Cluster expansion of a lattice gas on the maple-leaf lattice: how to share the energy among clusters

The infinite maple-leaf lattice consists of the integer points (x, y) with x + 3y not divisible by 7, with metric R² = x² + xy + y². Each site has an occupation n = 0 or 1, and H = Σ V nᵢnⱼ + Σ W nᵢnⱼnₖ − Σ μ nᵢ, counting each pair once, with couplings labelled by symmetry class. W acts on every image of the equilateral triangle (1,0), (0,1), (1,1) (1 per site).

class | R² | example | pairs per site
1 | 1 | (1,0) to (2,0) | 1
1′ | 1 | (1,0) to (0,1) | 1
1″ | 1 | (0,1) to (1,1) | 1/2

Bound the ground-state energy per site, E₀, for (V₁, V₁′, V₁″, W, μ) = (8, 2, 5, −2, 18), (3, 1, −3, 1, 5) and (8, 6, −1, 1, 13).

With spatial averages θ = ⟨n⟩, P = ⟨nᵢnⱼ⟩ and T = ⟨nᵢnⱼnₖ⟩, the energy per site is E = V₁P₁ + V₁′P₁′ + (1/2)V₁″P₁″ + WT − μθ. If a cluster's energy ε averages to E over its symmetry images, then E₀ ≥ min ε. Equal shares divide each coefficient by the number of such terms in the cluster. Optimized shares, from a linear program, move weight between terms that are congruent under the lattice's symmetries. Consistent marginals also allow differences of congruent products that are not in H, which average to zero too. Every bound is checked exactly on all states. The clusters need not be nested, and a site's letter also stands for its value.

sites | cluster | terms in θ, P₁, P₁′, P₁″, T | states up to symmetry
4 | a (1,0), b (0,1), c (1,1), d (0,2) | 4, 2, 2, 1, 2 | 10
6 | a (2,−1), b (1,0), c (2,0), d (0,1), e (1,1), f (2,1) | 6, 3, 3, 3, 3 | 24
9 | a (1,−1), b (2,−1), c (1,0), d (2,0), e (3,0), f (0,1), g (1,1), k (2,1), l (0,2) | 9, 6, 6, 3, 6 | 176
12 | a (2,0), b (0,1), c (1,1), d (2,1), e (3,1), f (0,2), g (2,2), k (−1,3), l (0,3), m (1,3), o (2,3), p (0,4) | 12, 6, 6, 6, 6 | 700

The 6-site cluster can be checked by hand. The table below lists its states up to symmetry, with their sums of the terms in θ, P₁, P₁′, P₁″, T, and their energies.
For (8, 2, 5, −2, 18), equal shares for (θ, P₁, P₁′, P₁″, T) are (−3, 8/3, 2/3, 5/6, −2/3), which gives ε₁ ≥ −21/2. Adding (13/6)(a + d + f) − (13/6)(b + c + e), which averages to 0, gives ε₁′ ≥ −47/6.
For (3, 1, −3, 1, 5), equal shares are (−5/6, 1, 1/3, −1/2, 1/3), which gives ε₂ ≥ −7/2. Adding (1/2)(a + d + f) − (1/2)(b + c + e), which averages to 0, gives ε₂′ ≥ −8/3.
For (8, 6, −1, 1, 13), equal shares are (−13/6, 8/3, 2, −1/6, 1/3), which gives ε₃ ≥ −41/6. Adding (4/3)(a + d + f) − (4/3)(b + c + e), which averages to 0, gives ε₃′ ≥ −16/3.

abcdef | sums of its terms | 6ε₁ | 6ε₁′ | 6ε₂ | 6ε₂′ | 6ε₃ | 6ε₃′
000000 | 0, 0, 0, 0, 0 | 0 | 0 | 0 | 0 | 0 | 0
000001 | 1, 0, 0, 0, 0 | −18 | −5 | −5 | −2 | −13 | −5
000010 | 1, 0, 0, 0, 0 | −18 | −31 | −5 | −8 | −13 | −21
000011 | 2, 0, 1, 0, 0 | −32 | −32 | −8 | −8 | −14 | −14
000101 | 2, 0, 0, 0, 0 | −36 | −10 | −10 | −4 | −26 | −10
000110 | 2, 0, 0, 1, 0 | −31 | −31 | −13 | −13 | −27 | −27
000111 | 3, 0, 1, 1, 0 | −45 | −32 | −16 | −13 | −28 | −20
001010 | 2, 1, 0, 0, 0 | −20 | −46 | −4 | −10 | −10 | −26
001011 | 3, 1, 1, 1, 1 | −33 | −46 | −8 | −11 | −10 | −18
001100 | 2, 0, 0, 0, 0 | −36 | −36 | −10 | −10 | −26 | −26
001101 | 3, 0, 0, 1, 0 | −49 | −36 | −18 | −15 | −40 | −32
001110 | 3, 1, 0, 1, 0 | −33 | −46 | −12 | −15 | −24 | −32
001111 | 4, 1, 1, 2, 1 | −46 | −46 | −16 | −16 | −24 | −24
010011 | 3, 1, 1, 0, 0 | −34 | −47 | −7 | −10 | −11 | −19
010101 | 3, 0, 1, 0, 0 | −50 | −37 | −13 | −10 | −27 | −19
010111 | 4, 1, 2, 1, 1 | −47 | −47 | −11 | −11 | −11 | −11
011010 | 3, 3, 0, 0, 0 | −6 | −45 | 3 | −6 | 9 | −15
011011 | 4, 3, 1, 1, 1 | −19 | −45 | −1 | −7 | 9 | −7
011101 | 4, 1, 1, 1, 0 | −47 | −47 | −15 | −15 | −25 | −25
011111 | 5, 3, 2, 2, 2 | −32 | −45 | −5 | −8 | 9 | 1
100101 | 3, 0, 0, 0, 0 | −54 | −15 | −15 | −6 | −39 | −15
100111 | 4, 0, 1, 1, 0 | −63 | −37 | −21 | −15 | −41 | −25
101111 | 5, 1, 2, 2, 1 | −60 | −47 | −19 | −16 | −25 | −17
111111 | 6, 3, 3, 3, 3 | −45 | −45 | −9 | −9 | 9 | 9

For (8, 2, 5, −2, 18), take vacancies only where x − y ≡ 0 mod 3 (18-site cell). Its moments (θ, P₁, P₁′, P₁″, T) are (2/3, 1/3, 1/3, 1/3, 0), so E₀ ≤ −47/6. The table gives a lowest state of each cluster under equal shares, and its lower bounds. Gaps, in brackets, are relative to the ordering energy (a uniformly random configuration’s energy minus this one’s), −49/8 + 47/6 = 41/24. Consistent marginals gain nothing over optimized shares on these clusters.

sites | lowest state | equal | optimized
4 | 1001 | −9 (68%) | −8 (9.8%)
6 | 100111 | −21/2 (156%) | −47/6
9 | 110011111 | −53/6 (59%) | −47/6
12 | 110010010011 | −9 (68%) | −8 (9.8%)

So E₀ = −47/6. On 4 sites equal shares pick 1001, which, averaged over the cluster's symmetries, gives ⟨b⟩ = 0 but ⟨a⟩ = 1, although these are congruent.

For (3, 1, −3, 1, 5), take vacancies only where 2x − y ≡ 2, 5 mod 7 (6-site cell). Its moments are (2/3, 1/3, 1/3, 2/3, 1/3), so E₀ ≤ −8/3. Gaps, in brackets, are relative to the ordering energy, −7/4 + 8/3 = 11/12. Consistent marginals gain nothing over optimized shares on these clusters. An entry “same” repeats the bound to its left.

sites | lowest state | equal | optimized
4 | 0110 | −4 (145%) | −13/4 (64%)
6 | 100111 | −7/2 (91%) | −8/3
9 | 011011100 | −53/18 (30%) | −8/3
12 | 011010101001 | −13/4 (64%) | same

So E₀ = −8/3.

For (8, 6, −1, 1, 13), take particles only where 2x − y ≡ 1, 2, 5, 6, 10, 11 mod 14 (12-site cell). Its moments are (1/2, 1/6, 0, 1/3, 0), so E₀ ≤ −16/3. Gaps, in brackets, are relative to the ordering energy, −3 + 16/3 = 7/3. Consistent marginals gain nothing over optimized shares on these clusters.

sites | lowest state | equal | optimized
4 | 0110 | −7 (71%) | −27/4 (61%)
6 | 100111 | −41/6 (64%) | −16/3
9 | 011010011 | −109/18 (31%) | −16/3
12 | 011010101001 | −27/4 (61%) | same

So E₀ = −16/3.

The linear programs for the two largest clusters took 0.07 s on 9 sites and 0.2 s on 12 sites.